Exactly solvable pieces for the spin-3/2 Heisenberg model on the line graph of the NbO net, J = (1/2, 1)

Spins 3/2 sit on the infinite line graph of the NbO net (a site on each of its bonds, with two sites joined if those bonds meet). Its 3D cell has six sites (A1 to A6), and A4(−1,−1,−1) is A4 shifted by (−1,−1,−1) cells. Each cell's 18 bonds form two symmetry classes:
class 1, J₁ = 1/2: A1–A2, A1–A3, A1–A4, A1–A5, A2–A4(−1,−1,−1), A2–A5(0,−1,0), A2–A6(−1,−1,0), A3–A4(−1,0,0), A3–A5(0,0,1), A3–A6(−1,−1,0), A4–A6, A5–A6 (making a connected net)
class 2, J₂ = 1: A1–A6, A1–A6(−1,−1,0), A2–A3, A2–A3(0,−1,−1), A4–A5, A4–A5(1,0,1) (making chains)
H = Σ J Sᵢ·Sⱼ counts each bond once, with ħ = 1. Bound the ground-state energy per site, e.

Decimal bounds are rounded outwards (lower ones down, upper ones up). Gaps and percentages come from the printed numbers.

Let cₖ be the mean of ⟨S·S⟩ over class k. The classes have 2 and 1 bonds per site, so e = c₁ + c₂. An operator inequality on a small piece, averaged over its symmetry copies, constrains c₁ and c₂ in any state. Minimizing e under such constraints gives a lower bound. A piece's sites are numbered as listed, and a sum of spins shares its letter with its quantum number.

Single bonds allow −15/4 ≤ c₁, c₂ ≤ 9/4, so e ≥ −15/2, with the optimum c = (−15/4, −15/4).

Stars.
(a) On the four-arm star {A1, A2, A3, A6, A6(−1,−1,0)}, K = S₂+S₃+S₄+S₅ and T = S₁+K give S₁·K = (1/2)T(T+1) − (1/2)K(K+1) − 15/8, with minimum −21/2 at (K, T) = (6, 9/2) (next −9 at (5, 7/2), then −15/2 at (4, 5/2)). Its bonds 1–2, 1–3 (class 1) and 1–4, 1–5 (class 2) give 2c₁ + 2c₂ ≥ −21/2, which the last optimum's −15 violates.
By (a), e = (1/2)(2c₁ + 2c₂) ≥ −21/4, now at c = (−9/4, −3).

Simplices.
(b) On the tetrahedron {A1, A4, A5, A6}, T = S₁+S₂+S₃+S₄ gives S₁·S₂ + S₁·S₃ + S₁·S₄ + S₂·S₃ + S₂·S₄ + S₃·S₄ = (1/2)T(T+1) − 15/2, with minimum −15/2 at T = 0 (next −13/2 at 1, then −9/2 at 2). Its bonds 1–2, 1–3, 2–4, 3–4 (class 1) and 1–4, 2–3 (class 2) give 4c₁ + 2c₂ ≥ −15/2, which the last optimum's −15 violates.
The new optimum also rests on a piece of an earlier kind.
(c) On the two-arm star {A1, A6, A6(−1,−1,0)}, K = S₂+S₃ and T = S₁+K give S₁·K = (1/2)T(T+1) − (1/2)K(K+1) − 15/8, with minimum −6 at (K, T) = (3, 3/2) (next −9/2 at (2, 1/2), then −7/2 at (3, 5/2)). Its two bonds of class 2 give 2c₂ ≥ −6, which the last optimum's −6 just meets.
By (c) and (b), e = (1/4)(2c₂) + (1/4)(4c₁ + 2c₂) ≥ −3/2 − 15/8 = −27/8, now at c = (−3/8, −3).

Complete multipartite pieces.
(d) On the square {A1, A2, A3, A6(−1,−1,0)} (opposite corners first), K = S₁+S₂, L = S₃+S₄ and T = K+L give K·L = (1/2)T(T+1) − (1/2)L(L+1) − (1/2)K(K+1), with minimum −12 at (K, L, T) = (3, 3, 0) (next −11 at (3, 3, 1)). Its bonds 1–3, 2–4 (class 1) and 1–4, 2–3 (class 2) give 2c₁ + 2c₂ ≥ −12, which the last optimum's −27/4 satisfies.
They gain nothing, as c = (−3/8, −3) still satisfies both inequalities kept for these pieces. The other is 4c₁ ≥ −12, from equal weights on the square {A1, A6, A4, A5} (opposite corners first).

Pieces with weighted inner bonds.
(e) On the 5-site piece {A1, A6, A2, A3, A6(−1,−1,0)}, K = S₃+S₄+S₅, L = S₂+K and T = S₁+L give 5S₁·L + 3(S₃·S₄ + S₃·S₅ + S₄·S₅) = (5/2)T(T+1) − (5/2)L(L+1) + (3/2)K(K+1) − 105/4, with minimum −165/4 at (K, L, T) = (3/2, 3, 3/2) and (5/2, 4, 5/2) (next −153/4 at (1/2, 2, 1/2) and (7/2, 5, 7/2)). Its bonds 1–3, 1–4, 3–5, 4–5 (class 1) and 1–2, 1–5, 3–4 (class 2), counted with their weights, give 16c₁ + 13c₂ ≥ −165/4, which the last optimum's −45 violates.
By (c) and (e), e = (3/32)(2c₂) + (1/16)(16c₁ + 13c₂) ≥ −9/16 − 165/64 = −201/64, now at c = (−9/64, −3).

Trial states give upper bounds.
Put A3, A5 and A6 down and A1, A2 and A4 up in every cell. Then 6 of 12 and 6 of 6 bonds are antiparallel, so c = (0, −9/4) and e ≤ −9/4 = −2.25.
On each antiparallel bond of class 2, with i up and j down, now apply exp(−2iθ SˣᵢSʸⱼ), and write s = sin θ, u = cos θ. These gates commute, and a partner of spin S shortens a site's mean spin by u^(2S). Summing 2S over a site's partners gives m = 6. With g = uᵐ⁻¹, a gated bond's ⟨S·S⟩ is multiplied by gᵢgⱼ + s(gᵢ + gⱼ), and any other's by u^(2S) for each partner that its ends don't share:
  c₁ = 0
  c₂ = −(9/4)u¹⁰ − (9/2)su⁵
At s = 0.18, c ≈ (0, −2.6543) and e ≤ −2.6543.
Or isolate the bonds {A1, A6}, {A2, A3} and {A4, A5}, repeated in every cell. Rotation-averaged ground states make all other bonds vanish. So e ≤ (−3 × 15/4)/6 = −15/8 = −1.875.

Each row keeps the pieces above it, except in the last column. Gaps run from the exact fractions above to the −2.6543 of the gated state, relative to its magnitude.
pieces added | inequalities kept for these pieces (the strongest for each left side) | e ≥ | gap | e ≥ from these and single bonds
single bonds | 4 | −7.5000 | 183% | −7.5000
stars | 6 | −5.2500 | 98% | −5.2500
simplices | 1 | −3.3750 | 27% | −3.7500
complete multipartite pieces | 2 | −3.3750 | 27% | −6.0000
pieces with weighted inner bonds | 85 | −3.1407 | 18% | −3.2073
The last column also rests on:
  −16c₁ + 6c₂ ≥ −45/2, from weights 3 (1–2, 3–4) and −4 (1–3, 1–4, 2–3, 2–4) on the tetrahedron {A1, A6, A4, A5}
  for simplices, e = (1/2)c₂ + (1/4)(4c₁ + 2c₂) ≥ −15/8 − 15/8 = −15/4
  for complete multipartite pieces, e = (1/2)(2c₁ + 2c₂) ≥ −6
  for pieces with weighted inner bonds, e = (3/304)(−16c₁ + 6c₂) + (11/152)(16c₁ + 13c₂) ≥ −135/608 − 1815/608 = −975/304
Of the inequalities kept in all rows together, 87 aren't printed above, as no bound in the table needs them.

So −3.1407 ≤ e ≤ −2.6543. The gated state leaves slack 0.6914 in (c) and 6.7441 in (e). Multiplied by 3/32 and 1/16, that is 13% and 87% of the gap of 0.4864. With e ≤ −2.6543, single bonds and the lettered inequalities force −1.096 ≤ c₁ ≤ 0.346; −3.000 ≤ c₂ ≤ −1.558.

Varying J₁ alone also uses:
  8c₁ + 2c₂ ≥ −33/2, from weights 2 (1–2, 1–3, 1–4, 1–5) and 1 (2–3, 4–5) on the bow tie {A1, A2, A3, A4, A5}
  32c₁ + 16c₂ ≥ −105/2, from weights 5 (1–2, 1–3, 1–4, 1–5, 1–6, 1–7) and 3 (2–3, 2–4, 3–4, 5–6, 5–7, 6–7) on the 7-site piece {A1, A2, A3, A6(−1,−1,0), A4, A5, A6}
The bound is then a broken line:
J₁ | optimal c | e ≥
0 to 1 | (−9/64, −3) | −3 − (9/32)J₁
1 to 2 | (−159/64, 27/16) | 27/16 − (159/32)J₁